Driven two-mode Jaynes–Cummings model: lowest level of a sector

A doublet (σz = ±1, σ₊ = σ₋† = |↑⟩⟨↓|) couples to untruncated oscillators a and b. In units of a's quantum,
H = a†a + 2b†b + σz + 0.3(abσ₊ + a†b†σ₋) + 0.25(σ₊ + σ₋).
Enclose the lowest energy E among the states that H connects to |0,2,↓⟩ (no quanta in a, two in b).

Bounds are rounded outwards (lower ones down, upper ones up). Gaps, misses and percentage errors come from the printed numbers.

abσ₊ annihilates |0,2,↓⟩, and σ₊ and a†b†σ₋ alternately generate |0,2,↓⟩, |0,2,↑⟩, |1,3,↓⟩, |1,3,↑⟩, |2,4,↓⟩, …. In this chain d(n) = ⟨n|H|n⟩ and β(n) = ⟨n−1|H|n⟩², counting sites from 0.
|j,j+2,↓⟩: d(2j) = j + 2(j+2) − 1 = 3j + 3, β(2j) = 0.09j(j+2).
|j,j+2,↑⟩: d(2j+1) = j + 2(j+2) + 1 = 3j + 5, β(2j+1) = 0.0625.
Thus d = 3, 5, 6, 8, 9, 11, 12, 14, … and β = 0, 0.0625, 0.27, 0.0625, 0.72, 0.0625, 1.35, 0.0625, ….

For any weight q > 0, a link can lower the energy by at most qψ(n)² + (β/q)ψ(n−1)², by a completed square. So H ≥ diag R, with R(n) = d(n) − q(n) − β(n+1)/q(n+1) and q(0) = 0. The weights q(2j) = j+2 and q(2j+1) = 1.25 give, for n ≥ 1,
R(2j) = 3j + 3 − (j+2) − 0.05 = 2j + 0.95,
R(2j+1) = 3j + 5 − 1.25 − 0.09(j+1) = 2.91j + 3.66.
So R = 2.95, 3.66, 2.95, 6.57, 4.95, … and E ≥ R(0) = 2.95.

Now keep sites 0 to 3 exact. For the tail, q(2j) = 0.9(j+2) and q(2j+1) = 2.5 give, for n ≥ 1,
R(2j) = 3j + 3 − 0.9(j+2) − 0.025 = 2.1j + 1.175,
R(2j+1) = 3j + 5 − 2.5 − 0.1(j+1) = 2.9j + 2.4.
Beyond site 3, R(n) ≥ R(4) = 5.375 ≥ x = 2.9677, so there the pivots of H − x, eliminated inwards by p(n) = d(n) − x − β(n+1)/p(n+1), are at least q(n). From q(4) = 3.6, rounding down:
p(3): 5.0323 − 0.72/3.6 → 4.8323
p(2): 3.0323 − 0.0625/4.8323 → 3.0193
p(1): 2.0323 − 0.27/3.0193 → 1.9428
p(0): 0.0323 − 0.0625/1.9428 → 0.0001
All are positive, so E ≥ 2.9677. The state ψ = (50, −6, 1) has Σψ² = 2537 and Σdψ² = 7500 + 180 + 6 = 7686, and the links subtract 2(300√0.0625 + 6√0.27) ≥ 156.23, so ⟨H⟩ ≤ (7686 − 156.23)/2537 ≤ 2.968.

The coupling lowers the level by S = d(0) − E ≈ 0.0322. Each row is a separate certificate, whose pivots keep more digits than the worked ones.
last site kept | lower (pivots) | upper (chain cut there) | gap/S | time
1 | 2.9676 | 2.9693 | 0.053 | 2 ms
2 | 2.967823 | 2.967836 | 4.0e-4 | 3 ms
3 | 2.96782901 | 2.96782927 | 8.1e-6 | 3 ms
4 | 2.9678291174 | 2.9678291181 | 2.2e-8 | 4 ms

The bound 2.95 misses by 55% of S, of which 65% is ⟨R⟩ − R(0) and 35% the dropped squares. Uncertified, ⟨a†a⟩ ≈ 4.83e-4, ⟨b†b⟩ ≈ 2.00 and ⟨σz⟩ ≈ −0.967.

Second-order perturbation theory about site 0 gives 3 − 0.0625/2 ≈ 2.968750, which is too high by 2.9% of S. Fourth order adds (0.0625/2²)(0.0625/2 − 0.27/3) ≈ −0.000918, and the sum, 2.967832, is too high by 0.0090% of S.

With the couplings scaled by λ, new round weights, and the miss and S taken from each row's upper bound:
λ | bound from the least R | E | its miss/S
0.25 | 2.99687 | [2.99804, 2.99805] | 61%
0.5 | 2.98750 | [2.99213, 2.99214] | 59%
1.5 | 2.9062 | [2.9250, 2.9251] | 25%
2 | 2.8000 | [2.8603, 2.8604] | 43%
3 | 2.6250 | [2.6479, 2.6480] | 6.5%